Proving the ground-state spin of a seven-site cluster with 10 bonds as a site energy varies

The seven sites have one orbital each, and the 10 bonds are 1–2–…–7, 1–6, 1–7, 2–5 and 3–6. The Hamiltonian is H = −t Σ hᵢⱼ + U Σ nᵢ↑nᵢ↓, where hᵢⱼ = Σσ (c†ᵢσ cⱼσ + h.c.) hops along a bond. Here t = 1 and U = 8, so energies are in units of t.

Let H(λ) be this Hamiltonian with the energy of site 2 raised by λ. E(S) is the finite model's lowest energy with six electrons and total spin S. Which spin is lowest at each point of 0.5 ≤ λ ≤ 4?

Lower bounds are rounded down, intervals where the spin is proved are rounded inwards, and those that contain a crossing outwards. Percentages come from the printed intervals.

Values on a grid prove nothing in between, but each E is a minimum of functions linear in λ, and so is concave. It therefore lies above the chord through any two lower bounds, between their points, and below the straight line ⟨H(λ)⟩ of any one trial state, whose slope is that state's occupation of the shifted sites. The lower bounds below come from verified Cholesky factorizations (the numbers of multiplets are 490 for S = 0 and 588 for S = 1; 1.7 s in all), and the lines from the lowest state at each point, rounded upwards.

λ | E(0) ≥ | line above E(0) | E(1) ≥ | line above E(1) | other spins ≥
0.5 | −4.2037 | −4.6591 + 0.911λ | −4.0997 | −4.5141 + 0.829λ | −3.5767
1.48 | −3.3730 | −4.4882 + 0.7536λ | −3.3709 | −4.3152 + 0.6382λ | −2.8646
1.5 | −3.3580 | −4.4797 + 0.7479λ | −3.3581 | −4.3076 + 0.6331λ | −2.8521
2 | −3.0341 | −4.0315 + 0.4988λ | −3.0750 | −4.0717 + 0.4984λ | −2.5700
2.3 | −2.9231 | −3.5496 + 0.2725λ | −2.9374 | −3.9022 + 0.4196λ | −2.4313
2.4 | −2.8975 | −3.4769 + 0.2415λ | −2.8967 | −3.8445 + 0.395λ | −2.3901
2.5 | −2.8745 | −3.4273 + 0.2212λ | −2.8584 | −3.7872 + 0.3716λ | −2.3511
4 | −2.6406 | −3.0964 + 0.114λ | −2.4896 | −3.1243 + 0.1587λ | −1.9731

The lines above E(0) from λ = 2.5 and 4 meet at λ ≈ 3.087, at a height of −2.7445. The nearest rival chord, under E(1), is at −2.7141 there and clears both ends too, so S = 0 on that whole interval. Between λ = 2.3 and 2.4, the chord under E(0) minus the line −3.9022 + 0.4196λ above E(1) goes from 0.01402 to −0.00234, which gives S = 1 from 2.3 up to 2.385. The points were chosen one at a time, each near the middle of a long stretch that was still open. Using every interval's chords and the lines from its two ends, they decide this much:

point added | proved | share of the range left open
0.5 and 4 | S = 0 on (0.5, 0.73) and (3.57, 4) | 81%
2 | S = 0 on (0.5, 0.95) and (3.16, 4); S = 1 on (1.86, 2.13) | 55%
2.5 | S = 0 on (0.5, 0.95) and (2.43, 4); S = 1 on (1.86, 2.22) | 32%
1.5 | S = 0 on (0.5, 1.46) and (2.43, 4); S = 1 on (1.51, 2.22) | 7.4%
2.3 | S = 0 on (0.5, 1.46) and (2.409, 4); S = 1 on (1.504, 2.379) | 2.1%
1.48 | S = 0 on (0.5, 1.497) and (2.409, 4); S = 1 on (1.504, 2.379) | 1.1%
2.4 | S = 0 on (0.5, 1.4976) and (2.3964, 4); S = 1 on (1.5035, 2.3928) | 0.27%

The singlet and the triplet cross somewhere in 1.4976 ≤ λ ≤ 1.5035. At λ = 1.5 their lines' slopes are 0.7479 and 0.6331, so raising λ favours the triplet. The triplet and the singlet cross somewhere in 2.3928 ≤ λ ≤ 2.3964. At λ = 2.4 their lines' slopes are 0.395 and 0.2415, so raising λ favours the singlet.